Closed-form bounds for a benzenoid C₃₄H₂₀ hydrocarbon of eight rings in the Hubbard model

The molecule is C₃₄H₂₀, with the SMILES c1ccc2cc3c(cc2c1)c1c2ccccc2ccc1c1c2ccccc2c2ccccc2c31. Its 34 carbons, numbered in that order, have one π orbital each, and the 41 bonds are 1–2–…–10, 11–12–…–34, 1–10, 4–9, 6–34, 7–11, 11–20, 12–17, 21–34, 22–27 and 28–33. The Hamiltonian is H = −t Σ hᵢⱼ + U Σ nᵢ↑nᵢ↓, where hᵢⱼ = Σσ (c†ᵢσ cⱼσ + h.c.) hops along a bond. Here t = 1 and U = 6, so energies are in units of t.

We bracket E₀, the lowest energy of this finite lattice model with 34 π electrons, from the bond graph and its spectrum. Working figures are rounded, while bounds come from interval arithmetic.

Bounds are rounded outwards (lower ones down, upper ones up), and working figures to the nearest. Gaps and percentages come from the printed bounds.

The graph is bipartite, with the 17 atoms 1, 3, 5, 7, 9, 12, 14, 16, 18, 20, 22, 24, 26, 28, 30, 32 and 34 on one sublattice and 17 on the other, so by Lieb's theorem the ground state has spin 0. Its adjacency matrix A has no zero eigenvalues, and the eigenvalues are ±x, where y = x² solves y¹⁷ − 41y¹⁶ + 758y¹⁵ − … − 2809 = 0. So x = 2.65071, 2.37218, 2.27917, 1.97488, 1.95569, 1.64901, 1.55999, 1.37485, 1.31177, 1.24067, 1.20224, 1 (twice), 0.79441, 0.73026, 0.59431 and 0.40134. Dropping the repulsion gives E₀ ≥ −2Σx ≥ −48.183.

At half filling the repulsion equals 3Σ(nᵢ − 1)². Give each atom all of its repulsion and half of each hop. Its d neighbours act as one orbital with hopping √d/2, so that star's lowest energy is 1.5 − √(2.25 + d). With 20 of degree 2 and 14 of degree 3, E₀ ≥ −20×0.5616 − 14×0.7913 = −22.3102.

Langer and Mattis's bound splits H − 51 by spin, into two copies of Tσ + 1.5Σsᵢ(nᵢσ − ½), where Tσ is one spin's hopping and sᵢ = 2nᵢ,−σ − 1 = ±1 is conserved. With s the diagonal matrix of those signs, each is at least −½tr√(A² + 2.25 − 1.5(As + sA)). Changing sign on one sublattice reverses only the last term, so by concavity it can be dropped:
E₀ ≥ 51 − tr√(A² + 2.25) ≈ 51 − 2(3.0457 + 2.8066 + 2.7285 + 2.4799 + 2.4647 + 2.2292 + 2.1642 + 2.0348 + 1.9927 + 1.9466 + 1.9223 + 2×1.8028 + 1.6974 + 1.6683 + 1.6134 + 1.5528) = −20.9054, and the certified bound is E₀ ≥ −20.906.

Counting closed walks avoids the eigenvalues. From tr A² = 82, Jensen's inequality gives E₀ ≥ 51 − 34√(41/17 + 2.25) ≥ −22.410. The graph has 41 bonds, 62 two-bond paths, 97 three-bond paths, 14 three-armed stars and eight 6-cycles, so tr A⁴ = 2×41 + 4×62 = 330 and tr A⁶ = 2×41 + 12×62 + 6×97 + 12×14 + 12×8 = 1672. The Gauss rule with these moments of y = x² has nodes at the roots of 1124y² − 7447y + 7051, 1.1445 and 5.4809, with weights 24.0641 and 9.9359. It can only overestimate √(y + 2.25), whose fourth derivative is negative, so E₀ ≥ −20.963, which recovers 96% of the 1.504 that Jensen lost.

For upper bounds, let the two spins fill the negative levels of −A with opposite staggered potentials ±Δ. At Δ = 2.6, with ω = √(x² + Δ²), each eigenvalue ±x contributes −x²/ω to the hopping energy and Δ/ω to the total staggered moment.

x | eigenvalues | ω | x²/ω | Δ/ω
2.65071 | 2 | 3.71299 | 1.89235 | 0.70024
2.37218 | 2 | 3.51955 | 1.59885 | 0.73873
2.27917 | 2 | 3.45754 | 1.50240 | 0.75198
1.97488 | 2 | 3.26499 | 1.19454 | 0.79633
1.95569 | 2 | 3.25342 | 1.17560 | 0.79916
1.64901 | 2 | 3.07884 | 0.88320 | 0.84447
1.55999 | 2 | 3.03209 | 0.80260 | 0.85749
1.37485 | 2 | 2.94112 | 0.64268 | 0.88402
1.31177 | 2 | 2.91217 | 0.59088 | 0.89281
1.24067 | 2 | 2.88084 | 0.53431 | 0.90251
1.20224 | 2 | 2.86450 | 0.50458 | 0.90766
1.00000 | 4 | 2.78568 | 0.35898 | 0.93334
0.79441 | 2 | 2.71866 | 0.23213 | 0.95635
0.73026 | 2 | 2.70061 | 0.19747 | 0.96275
0.59431 | 2 | 2.66706 | 0.13243 | 0.97486
0.40134 | 2 | 2.63079 | 0.06123 | 0.98830

The hopping energy is −25.32642, and the moment per atom is m = 0.872020. Each atom's double occupancy is (1 − mᵢ²)/4, and uneven moments only lower the total, so this spin-density wave's repulsion is at most 51(1 − m²) ≈ 12.21864, and E₀ ≤ −13.107. A self-consistent unrestricted determinant reaches −13.132, with |n↑ − n↓| = 0.89 (1, 2, 3, 5, 8, 10, 13, 14, 15, 16, 18, 19, 23, 24, 25, 26, 29, 30, 31, 32), 0.85 (11, 21, 34) and 0.84 (4, 6, 7, 9, 12, 17, 20, 22, 27, 28, 33) on the atoms in brackets.

A product of singlets puts the six-electron ground state on the hexagons {1, 2, 3, 4, 9, 10}, {6, 7, 11, 20, 21, 34}, {12, 13, 14, 15, 16, 17}, {22, 23, 24, 25, 26, 27} and {28, 29, 30, 31, 32, 33} (at most −2.6485 each) and the two-electron one on 18–19 (3 − √13 = −0.6056), and leaves one electron on each of atoms 5 and 8. The other 10 bonds average to zero, so E₀ ≤ −13.848.

With the product of singlets, −20.906 ≤ E₀ ≤ −13.848, a gap of 51% of that state's binding energy from separate atoms. Redoing the closed-form constructions at other U, with Δ retuned (to 0, the free determinant, for U ≤ 2), gives:

U | E₀ ≥ | ≤ spin-density wave | ≤ product of singlets | gap to the best of these
0.5 | −44.173 | −43.932 | −38.141 | 0.55%
1 | −40.622 | −39.682 | −34.567 | 2.4%
2 | −34.713 | −31.182 | −28.283 | 11%
4 | −26.359 | −18.785 | −19.171 | 37%
8 | −17.156 | −10.005 | −10.712 | 60%
16 | −9.690 | −5.092 | −5.547 | 75%